A four-state model of the number of promoted electrons in cis-diazene, bounded by hand

cis-Diazene, HNNH, is a chain H–N–N–H with dihedral angle τ (0° is cis), with its middle bond along z, lying in the yz plane when planar. It has N–H = 1.05 Å, N–N = 1.23 Å, ∠HNN = 113° and τ = 0°. Take the Coulomb Hamiltonian Ĥ of 8 electrons (8 more are frozen) in 8 orbitals: 3a₁² 4a₁² 1b₁² 3b₂² of Hartree–Fock (RHF) in cc-pVDZ, and the 4 virtual combinations closest to the STO-3G space. A is the number of promoted electrons, the total occupation of the orbitals that RHF leaves empty.

Keep only the RHF determinant Φ and the normalized parts 1b₁² → 1a₂² of ĤΦ, 4a₁ 1b₁ → 1a₂ 5b₂ of ĤΦ and 3a₁ 1b₁ → 1a₂ 5b₂ of ĤΦ. In that order, rounding defines a finite model. With rows separated by semicolons, the energy above Φ's, in 0.01 Eh, is
H = [0, 17, 15, 15; 17, 74, 14, 14; 15, 14, 151, 7; 15, 14, 7, 172],
and A = 0.1B, with
B = [0, 0, 0, 0; 0, 20, 0, 0; 0, 0, 20, 0; 0, 0, 0, 20].
Enclose ⟨B⟩ in the lowest eigenvector ψ of H, whose eigenvalue is E₀. Bounds are rounded outwards.

The bounds on s² and 2sΔ, and the second proof's energy U, are rounded up before they are used. Widths and the percentage come from the printed numbers.

Without its first row and column, H has Gershgorin discs that start at 74 − 14 − 14 = 46, 151 − 14 − 7 = 130 and 172 − 14 − 7 = 151. By interlacing, its second eigenvalue is at least β = 46. The discs of B give 0 ≤ B ≤ 20. A trial vector with mean energy U and variance σ² is within an angle of ψ whose sine s obeys s² ≤ σ²/(σ² + (β − U)²). If B has mean b and variance Δ² in it, splitting ψ along and across it gives b − 2sΔ − s²(b − 0) ≤ ⟨B⟩ ≤ b + 2sΔ + s²(20 − b).

Φ itself has U = b = 0, σ² = 17² + 15² + 15² = 739 and Δ² = 0. So s² ≤ 739/(739 + 46²) ≈ 0.259, 2sΔ ≤ 0, and ⟨B⟩ lies in [0.0, 5.2].

First-order perturbation theory gives (1, −17/74, −15/151, −15/172), and 20 times that rounds to v = (20, −5, −2, −2). Then v·v = 433, Hv = (−145, −86, −86, −128) and Bv = (0, −100, −40, −40), so U = −2042/433 ≈ −4.7159, σ² = 52201/433 − U² ≈ 98.317, b = 660/433 ≈ 1.524 and Δ² = 13200/433 − b² ≈ 28.16. So s² ≤ 98.317/(98.317 + 50.716²) ≈ 0.0369, 2sΔ ≤ 2.04, and ⟨B⟩ lies in [−0.6, 4.3].

Correcting each entry but the first by its residual over H_ii − U gives (20, −5 + 109.6/78.7, −2 + 95.4/155.7, −2 + 137.4/176.7), and 5 times that rounds to v = (100, −18, −7, −6). Then v·v = 10409, Hv = (−501, 186, 149, 167) and Bv = (0, −360, −140, −120), so U = −55493/10409 ≈ −5.33125, σ² = 335687/10409 − U² ≈ 3.8274, b = 8180/10409 ≈ 0.786 and Δ² = 163600/10409 − b² ≈ 15.10. So s² ≤ 3.8274/(3.8274 + 51.331²) ≈ 0.00146, 2sΔ ≤ 0.297, and ⟨B⟩ lies in [0.48, 1.12].

A second proof needs no gap. If H + λB − L is positive, its mean in ψ gives λ⟨B⟩ ≥ L − E₀ ≥ L − U, with U = −5.331 from the last v. Each L is just under the lowest eigenvalue of H + λB, found numerically, at the best of 12 round λ of each sign. For λ = 0.5 and L = −4.953 that matrix is [4.953, 17, 15, 15; 17, 88.953, 14, 14; 15, 14, 165.953, 7; 15, 14, 7, 186.953]. Eliminating from the last row up, exactly but shown rounded, leaves [3.7495, 15.8767, 14.4384; 15.8767, 87.9046, 13.4758; 14.4384, 13.4758, 165.6909], then [2.4913, 14.7024; 14.7024, 86.8086], and finally 2.4913 − 14.7024²/86.8086 ≈ 0.001. All pivots are positive, so ⟨B⟩ ≥ (−4.953 + 5.331)/0.5 = 0.756.

For λ = −0.5 and L = −5.84 that matrix is [5.84, 17, 15, 15; 17, 69.84, 14, 14; 15, 14, 146.84, 7; 15, 14, 7, 167.84]. Eliminating from the last row up, exactly but shown rounded, leaves [4.4994, 15.7488, 14.3744; 15.7488, 68.6722, 13.4161; 14.3744, 13.4161, 146.5481], then [3.0895, 14.4329; 14.4329, 67.444], and finally 3.0895 − 14.4329²/67.444 ≈ 0.0009. All pivots are positive, so ⟨B⟩ ≤ (−5.84 + 5.331)/(−0.5) = 1.018.

The second proof's interval is 2.4 times narrower than the first proof's best. Together they put ⟨B⟩ in [0.756, 1.018], and this model's ⟨A⟩ in [0.0756, 0.1018]. Diagonalization (uncertified) gives E₀ = −5.354, a second eigenvalue of 71.9 against β = 46, and ⟨B⟩ = 0.879, of whose size the width is 30%. With all ¹A₁ states of these orbitals, ⟨A⟩ would be 0.13; the bounds cover neither the truncation nor the rounding.